Is there a gap in a qutrit chain with the move 11 ↔ 20?

Each site of an infinite chain has the states |0⟩, |1⟩, |2⟩, and H = Σhᵢ, where hᵢ acts on 2 consecutive sites as P₁ + P₂, with orthogonal projectors on
P₁: 2|11⟩ + |20⟩
P₂: the span of |12⟩, |21⟩, |22⟩
Bound Δ, the infimum of the positive spectrum over all finite defects and domain walls between zero-energy states.

All bounds are rounded outwards (lower ones down, upper ones up). The percentage width comes from the printed bounds.

The moves conserve the count N(1) + 2N(2). Up to period 3, the repeating patterns on which no term acts are 0, 01 and 001.

Upper bounds. H maps a finite defect in such patterns only to other shapes and positions of it, and any positive level among these is at least Δ. A search of thousands of defects for low levels gave these examples:
- …000 122 000… and …000 1211 000… form a closed class, which stays in place. On it 5H = [[11,2], [2,14]]. Here the lowest level is 2.
- …000 21 000… cannot move. On it H = 1.
- …000 12 000…, …000 111 000… and …000 201 000… form a closed class, which stays in place. On it 5H = [[6,2,0], [2,8,2], [0,2,1]]. Here the lowest level is (5 − √21)/5 ≤ 0.0834849.

On 3 sites, h₁+h₂ splits the strings on which it acts into connected classes:
011 020 (and 1 more with this spectrum): [[4,2], [2,1]]/5, eigenvalues 0, 1
012 (and 3 more with this spectrum): 1
111 120 201: [[8,2,2], [2,6,0], [2,0,1]]/5, characteristic polynomial (x − 1)(25x² − 50x + 4), eigenvalues (5 − √21)/5, 1, (5 + √21)/5
112 202: [[9,2], [2,1]]/5, characteristic polynomial 5x² − 10x + 1, eigenvalues (5 − 2√5)/5, (5 + 2√5)/5
121 (and 4 more with this spectrum): 2
211 220: [[9,2], [2,6]]/5, eigenvalues 1, 2

Lower bounds. Let εₘ be the least nonzero level of m consecutive terms with open ends. Terms more than 1 apart commute, so their products are ≥ 0, and ‖h‖ ≤ 1. Squaring the block and adding its translates, as Knabe did, then gives Δ ≥ (mεₘ − 1)/(m − 1), which no length below makes positive. More flexibly, a semidefinite program makes Σᵢⱼhᵢhⱼ/(m − |i − j|) − γΣhᵢ/m + Y⊗1 − 1⊗Y ≥ 0 on the block, where Y acts on the excited states of m − 1 terms, within each class of strings that they connect. Over all translates Y cancels and only distant products are missing, so H² ≥ γH and Δ ≥ γ.
m | largest matrix | εₘ ≥ | in the class of | unknowns in Y | γ | seconds
2 | 3 | 0.0834 | 111 | 4 | fails (≈ −0.82) | 0.01
3 | 5 | 0.0834 | 0111 | 23 | 0.0834848 | 0.08
4 | 8 | 0.0834 | 00111 | – | not run | 0.02
5 | 13 | 0.0834 | 000111 | – | not run | 0.07
6 | 21 | 0.0834 | 0000111 | – | not run | 0.2

What mattered at m = 3. Each version of that inequality is limited by a worst block state (uncertified), whose products at distance 0, 1, … add up to about the best γ, in units of its energy. With Y = 0 it has 25, 50, 25% of its energy on successive terms (averaged over degenerate states), whereas Y forces equal shares.
version | % of its energy in the leading parts of h | products by distance | γ
Y = 0 | P₁: 88, P₂: 12 | 1.000, −1.375, ≈0 | none
no products beyond distance 1 | P₂: 51, P₁: 49 | 1.0000, −0.9347 | 0.0652
full | P₁: 88, P₂: 12 | 1.0000, −0.9165, ≈0 | 0.0834848

So 0.0834848 ≤ Δ ≤ 0.0834849, a width of under 0.001% of the upper bound.